Lower bounds from spin-reflection positivity for a C₁₂H₁₀ non-Kekulé diradical with two squares in the Pariser–Parr–Pople model

The molecule is C₁₂H₁₀, with the SMILES [CH2]C1=CC([CH2])=C1C1=CC(=C)C1=C. Its 12 carbons, numbered in that order, have one π orbital each, and the 13 bonds are 1–2–3–4–5, 6–7–8–9–10, 11–12, 2–6, 4–6, 7–11 and 9–11. The Hamiltonian is H = −t Σ hᵢⱼ + U Σ nᵢ↑nᵢ↓ + Σ Vᵢⱼ(nᵢ − 1)(nⱼ − 1), where hᵢⱼ = Σσ (c†ᵢσ cⱼσ + h.c.) hops along a bond. Here t = 2.4 eV and U = 11.26 eV. The geometry is idealized as flat, with bonds of 1.4 Å, regular rings and radial bonds from the rings; 2–6–7–8 is trans. The last sum has each pair of atoms once. At r Å apart, Vᵢⱼ is Ohno's form U/√(1 + (Ur/14.4)²) rounded to 0.01 eV, which at the shortest distances gives 7.59 eV at 1.40 Å, 6.11 eV at 1.98 Å and 4.99 eV at 2.59 Å.

E(M) is the lowest energy of this finite lattice model with 12 π electrons and Sᶻ = M, that is, with total spin at least M. We certify these energies and the spin gap.

Bounds are rounded outwards (lower ones down, upper ones up), unless marked ≈. Differences and percentages come from the printed numbers, and errors marked < are rounded up.

Atoms 1, 3, 5, 6, 8, 10 and 11 form one sublattice, against five in the other, and we start from half the difference, M = 1. Exchange particles and holes for the down spins, with a sign on one sublattice. A state becomes a 792×792 matrix W, indexed by the occupations a of seven up electrons and b of seven down holes. H acts as L(W) = TW + WT + D∘W, where T is the spinless hopping, ∘ multiplies entries, and D(a, b) = ½Σᵢⱼ Vᵢⱼ(aᵢ − bᵢ)(aⱼ − bⱼ) with Vᵢᵢ = 11.26 eV. Moving one electron from atom 1 to 2 costs D = 11.26 − 7.59 = 3.67 eV. The matrix V has no eigenvalue below 1.57 eV, so the cross term −a·Vb is minus a Gram matrix.

Replacing a Hermitian W by |W| can't raise that term and changes no other, so some lowest state has W₀ ⪰ 0 (Lieb). If W ≻ 0 and L(W) ⪰ eW, then E(1) tr(W₀W) = tr(W₀L(W)) ≥ e tr(W₀W). This matrix form of Barta's bound needs only 792×792 factorizations for 627,264 amplitudes. The Hückel levels are ±6.018, ±5.050, ±2.400, ±2.113, ±1.714 and 0 (twice) eV. W = 1 has L(W) = 2T, so the lowest seven give e ≈ 2×(−17.295) = −34.590 eV. The best determinant found gives −23.17927 eV and a converged Lanczos vector −24.63458 eV. Errors below are measured from the latter, as shares of the correlation energy between the two, 1.45531 eV.

The matrix exp(−βT) is a projected spin-density-wave state, and multiplying its entries by exp(−gD), a Jastrow factor, keeps it positive (β and g are in 1/eV). With tr W² = 1 and δ = 10⁻⁷ added to the diagonal, the largest e and the Rayleigh quotient bracket E(1) (a dash is below −100):

β | g = 0 | g = 0.02 | g = 0.05 | g = 0.07 | g = 0.1
0.3 | [−40, −22.0] | [−27.7, −21.8] | [−26.7, −21.2] | [−27.0, −20.7] | [−27.6, −19.8]
0.5 | [–, −22.9] | [−74, −23.2] | [−27.8, −23.3] | [−25.8, −23.2] | [−26.5, −22.7]
0.7 | [–, −22.9] | [–, −23.4] | [−41, −23.89] | [−28.4, −23.97] | [−26.8, −23.80]
1.5 | [–, −22.2] | [–, −23.0] | [−68, −23.92] | [−50, −24.24] | [−38, −24.40]
3 | [–, −21.9] | [–, −22.8] | [–, −23.78] | [−94, −24.14] | [−100, −24.35]
10 | [–, −21.9] | [–, −22.8] | [–, −23.77] | [–, −24.13] | [–, −24.34]

The best lower bound here, at β = 0.5 and g = 0.07, errs by 80%, and the best upper bound, at β = 1.5 and g = 0.1, by 16%. The latter state's own lower bound is worse than that of W = 1. Lanczos vectors grown from W = 1 needn't be positive, so δ is tuned for their lower bounds.

steps | least eigenvalue of W | δ | E(1) ≥ | error | E(1) ≤ | error
4 | −0.03 | 0.1 | −29.64 | 344% | −19.837 | 330%
8 | −0.01 | 0.1 | −26.51 | 129% | −23.656 | 67%
12 | −0.02 | 0.1 | −29.30 | 321% | −24.527 | 7.4%
16 | −0.005 | 0.1 | −29.78 | 354% | −24.6254 | 0.63%
24 | −10⁻⁴ | 0.001 | −26.56 | 132% | −24.63448 | 0.0069%
32 | −3×10⁻⁵ | 3×10⁻⁴ | −25.60 | 66% | −24.63458 | <0.0007%

After 116 Lanczos steps, W's eigenvalues begin 0.904, 0.196, 0.188, 0.176 and 0.143, and 14 of the 792 are below 10⁻⁷. With δ = 10⁻⁹ it proves −24.63460 ≤ E(1) ≤ −24.63458 eV, in 13 s. Other sectors go the same way.

M | size of W | free electrons | E(M) ≥ | E(M) ≤ | E(M) − E(M − 1)
0 | 924 | −34.590 | −24.6346 | −24.6345 | –
1 | 792 | −34.590 | −24.6346 | −24.6345 | [−0.0001, 0.0001]
2 | 495 | −31.162 | −22.3047 | −22.3046 | [2.3298, 2.3300]
3 | 220 | −26.936 | −19.3330 | −19.3329 | [2.9716, 2.9718]
4 | 66 | −22.136 | −15.9161 | −15.9160 | [3.4168, 3.4170]
5 | 12 | −12.036 | −8.3558 | −8.3557 | [7.5602, 7.5604]
6 | 1 | 0.000 | 0.0000 | 0.0000 | [8.3557, 8.3558]

So E(1) belongs to a triplet, no state lies more than 0.0001 eV below it, and the lowest state of higher spin is 2.3298 to 2.3300 eV above it, against 3.428 eV for free electrons.